An expectation value from energy bounds for a cosine potential between two walls

(a) A particle on 0 < θ < π, with ψ = 0 at both ends, has H = −d²/dθ² + V with V = 16 cos θ + cos 2θ (ħ²/2m = 1). E₀ is its lowest energy. Enclose ⟨cos²θ⟩₀, the average in the eigenstate of energy E₀.
(b) As in (a), with V = 16 cos θ + 4 cos 2θ.

Bounds are rounded outwards (lower ones down, upper ones up). Gaps and percentages come from the rounded numbers as printed.

(a) Writing ψ = f(θ) sin θ turns H into −∇² + V on f, where ∇²f = f″ + 2f′ cot θ, with weight sin²θ, and V gains the constant 1. With c = cos θ ∈ [−1, 1] and the constant 1 included, V = 2c² + 16c.

If H + λO ≥ e, then E₀ + λ⟨O⟩₀ ≥ e. With an upper bound on E₀, each sign of λ bounds ⟨O⟩₀ from one side. Here O = c². Take f = 1 − 4c + 4c², so that f′ = (4 − 8c) sin θ. Averaging over the normalized measure, ⟨cⁿ⁺²⟩/⟨cⁿ⟩ = (n + 1)/(n + 4) and odd moments vanish, so ⟨c²⟩ = 1/4, ⟨c⁴⟩ = 1/8 and ⟨c⁶⟩ = 5/64. Then
  norm = ⟨16c⁴ − 32c³ + 24c² − 8c + 1⟩ = 2 + 6 + 1 = 9
  kinetic = ⟨−64c⁴ + 64c³ + 48c² − 64c + 16⟩ = −8 + 12 + 16 = 20
  potential = ⟨32c⁶ + 192c⁵ − 464c⁴ + 368c³ − 126c² + 16c⟩ = 5/2 − 58 − 63/2 = −87
and E₀ ≤ (20 − 87)/9 = −67/9 < −7.444.

For real W(θ), integrating ‖f′ + Wf‖² by parts gives H = A†A + U, with A = d/dθ + W and U = V + div W − W², where div W = W′ + 2W cot θ. As A†A ≥ 0, H ≥ inf U, and a number lies under U if the difference can be written with no negative term.

With λ = 4, V becomes 6c² + 16c. For W = (−c − 49/20) sin θ,
  div W = −4c² − 147c/20 + 1 and W² = −c⁴ − 49c³/10 − 2001c²/400 + 49c/10 + 2401/400
  U = c⁴ + 49c³/10 + 2801c²/400 + 15c/4 − 2001/400
  U + 91/16 = (c + 9/20)²[(c + 1)(c + 3) + 11/100] + (9/100)(c + 47/60)² ≥ 0
so H + 4O ≥ −91/16 > −5.688. Hence ⟨O⟩₀ ≥ (−91/16 + 67/9)/4 = 253/576 > 0.439.

With λ = −10, V becomes 16c − 8c². For W = (−21c/80 − 73/20) sin θ,
  div W = −21c²/20 − 219c/20 + 21/80 and W² = −441c⁴/6400 − 1533c³/800 − 84823c²/6400 + 1533c/800 + 5329/400
  U = 441c⁴/6400 + 1533c³/800 + 26903c²/6400 + 2507c/800 − 653/50
  U + 1107/80 = (c + 1)[(c + 2/3)²(441c/6400 + 391497/224000) + (27/3500)(c − 11/36)²] ≥ 0
so H − 10O ≥ −1107/80 > −13.838. Hence ⟨O⟩₀ ≤ (−1107/80 + 67/9)/(−10) = 4603/7200 < 0.640.

So 0.439 ≤ ⟨cos²θ⟩₀ ≤ 0.640, a gap of 78% of the observable's standard deviation (0.259). Numerically (uncertified) ⟨cos²θ⟩₀ ≈ 0.5556. On the same scale the lower bound misses it by 45%, and the upper by 33%.

(b) With c = cos θ ∈ [−1, 1] and the constant 1 included, V = 8c² + 16c − 3.

Take f = 1 − 8c/3 + 2c², so that f′ = (8/3 − 4c) sin θ. Averaging over the normalized measure, ⟨cⁿ⁺²⟩/⟨cⁿ⟩ = (n + 1)/(n + 4) and odd moments vanish, so ⟨c²⟩ = 1/4, ⟨c⁴⟩ = 1/8 and ⟨c⁶⟩ = 5/64. Then
  norm = ⟨4c⁴ − 32c³/3 + 100c²/9 − 16c/3 + 1⟩ = 1/2 + 25/9 + 1 = 77/18
  kinetic = ⟨−16c⁴ + 64c³/3 + 80c²/9 − 64c/3 + 64/9⟩ = −2 + 20/9 + 64/9 = 22/3
  potential = ⟨32c⁶ − 64c⁵/3 − 844c⁴/9 + 1504c³/9 − 332c²/3 + 32c − 3⟩ = 5/2 − 211/18 − 83/3 − 3 = −359/9
and E₀ ≤ (22/3 − 359/9)/(77/18) = −586/77 < −7.610.

With λ = 2, V becomes 10c² + 16c − 3. For W = (−22c/15 − 11/5) sin θ,
  div W = −88c²/15 − 33c/5 + 22/15 and W² = −484c⁴/225 − 484c³/75 − 121c²/45 + 484c/75 + 121/25
  U = 484c⁴/225 + 484c³/75 + 307c²/45 + 221c/75 − 478/75
  U + 341/50 = (484/225)(c² + 3c/2 + 9/20)² + (52/1125)(c + 6/13)² + 119/97500 ≥ 0
so H + 2O ≥ −341/50 = −6.82. Hence ⟨O⟩₀ ≥ (−341/50 + 586/77)/2 = 3043/7700 > 0.395.

With λ = −2, V becomes 6c² + 16c − 3. For W = (−c − 49/20) sin θ,
  div W = −4c² − 147c/20 + 1 and W² = −c⁴ − 49c³/10 − 2001c²/400 + 49c/10 + 2401/400
  U = c⁴ + 49c³/10 + 2801c²/400 + 15c/4 − 3201/400
  U + 139/16 = (c + 9/20)²[(c + 1)(c + 3) + 11/100] + (9/100)(c + 47/60)² ≥ 0
so H − 2O ≥ −139/16 > −8.688. Hence ⟨O⟩₀ ≤ (−139/16 + 586/77)/(−2) = 1327/2464 < 0.539.

So 0.395 ≤ ⟨cos²θ⟩₀ ≤ 0.539, a gap of 53% of the observable's standard deviation (0.273). Numerically (uncertified) ⟨cos²θ⟩₀ ≈ 0.4643. On the same scale the lower bound misses it by 25%, and the upper by 27%.